10 + 6 unequal charges on the sphere S² with the logarithmic repulsion −ln r

16 classical particles lie on the unit sphere in ℝ³: 10 of kind A with charge q = 1 and 6 of kind B with charge q = 10. A pair at chord distance r has the energy qq′ times −ln r. Enclose the lowest total energy E₀.

Bounds are rounded outwards (lower ones down, upper ones up). Unless stated otherwise, gaps come from the printed bounds.

With t = x·y = 1 − r²/2, two unit charges have f(t) = −½ ln(2 − 2t). The zonal polynomials of S² are P₁ = t, P₂ = (3t² − 1)/2, P₃ = (5t³ − 3t)/2, P₄ = (35t⁴ − 30t² + 3)/8, … By the addition theorem, Σ_ij z_i z_j P_k(t_ij) ≥ 0 for any weights z.

First take z = q. Then any h = Σ c_k P_k ≤ f with c₁, c₂, … ≥ 0 gives E₀ ≥ [4900c₀ − 610h(1)]/2, as Σq = 70 and Σq² = 610. That is the Delsarte–Yudin problem for M = 490/61 ≈ 8.033 equal particles. If their low multipoles vanished, a particle's partners would have Σ t^j = M⟨t^j⟩ − 1, with the uniform average ⟨t^j⟩, that is −1, 1.6776, −1, 0.6066, … The best h of degree m touches f at the nodes t of their Gauss or Radau rule, with weights w, and proves 305 Σ w f. The table uses the unrounded t and w.
m | t (w) | f(t) | lower bound
1 | −0.142 (7.03) | −0.4130 | −886
2 | −1 (1.61), 0.112 (5.42) | −0.6931, −0.2870 | −815.0
3 | −0.727 (2.74), 0.231 (4.29) | −0.6198, −0.2152 | −799.7

A single h touches f at the same t for all pairs, whatever their charges. Instead give pairs of the kinds a and b their own h_ab = c_ab + Σ G_k[a, b] P_k ≤ f. If the matrices G_k are positive semidefinite, each multipole term T_k = ½ Σ_ij q_i q_j G_k[a_i, a_j] P_k(t_ij) is nonnegative, and E is a constant plus Σ_pairs qq′(f − h_ab) + Σ T_k. A certificate of degree 4, checked in interval arithmetic, is
h_AA = −0.24005 + 0.6965 P₁ + 0.3311 P₂ + 0.2099 P₃ + 0.1222 P₄
h_AB = −0.24197 + 0.6218 P₁ + 0.2305 P₂ + 0.0834 P₃ + 0.0145 P₄
h_BB = −0.26726 + 0.5552 P₁ + 0.1605 P₂ + 0.0334 P₃ + 0.0018 P₄
The G_k pass an exact positivity test, with determinants 6.2×10⁻⁵, 1.1×10⁻⁵, 5.5×10⁻⁵, 9.7×10⁻⁶. The constant is qq′c_ab for each pair, less ½q² Σ_k G_k[a, a] for each particle:
E₀ ≥ 45 × (−0.24005) + 600 × (−0.24197) + 1500 × (−0.26726) − 5 × 1.3597 − 300 × 0.7509 = −788.94275.

Semidefinite programs give the best certificates. The middle columns are the dual optimum's nearest shell with at least 0.05 partners, as t (partners), and are uncertified.
degree | A around A | A around B | B around B | lower bound | seconds
1 | 0.099 (9) | −0.036 (10) | −0.192 (5) | −883.3 | 0.05
2 | 0.468 (8.54) | 0.272 (7.2) | 0.023 (4) | −810.3 | 0.07
4 | 0.807 (5.85) | 0.449 (4.81) | 0.088 (3.58) | −788.84 | 0.1
5 | 0.837 (4.42) | 0.476 (4.84) | 0.077 (3.62) | −787.95 | 0.2
6 | 0.865 (2.95) | 0.51 (4.8) | 0.081 (3.44) | −786.62 | 0.3
10 | 0.901 (1.6) | 0.557 (4.33) | 0.068 (3.43) | −785.579 | 0.4
18 | 0.901 (1.55) | 0.562 (4.21) | 0.068 (3.42) | −785.526 | 0.6

The best of 800 numerical descents (point group C3) has its nearest pairs in these ranges (up to four in a row).
pairs | t (partners) | energy of all such pairs
A around A | 0.9 to 0.88 (1.2), 0.58 (0.6), 0.3 (0.6), 0.12 (0.6) | −11.955
A around B | 0.6 to 0.51 (4.5), 0.18 (0.5), 0.1 (0.5), −0.31 to −0.34 (1) | −153.441
B around B | 0.11 to 0.03 (3), −0.27 (1), −0.96 (1) | −619.798
So −785.526 ≤ E₀ ≤ −785.194. Relative to the correlation energy (the 370.9 saved over random positions), the gap is 3.9% with a single h of degree 3, and with matrices 26% at degree 1, 6.8% at 2, 0.98% at 4, 0.74% at 5, 0.38% at 6, 0.10% at 10 and 0.090% at 18.

From unrounded values, the last gap comes from T₆ (19%), f − h on AB pairs (14%), f − h on BB pairs (12%), T₅ (12%) and other terms, each no larger (43% in all). In the degree-18 certificate, the top eigenvectors of G₁, G₂, …, times the charges, weight a B 8.71, 6.41, 3.64, 1.01, −0.93, −1.84, −1.67, −0.68 times as much as an A, against the charge ratio 10.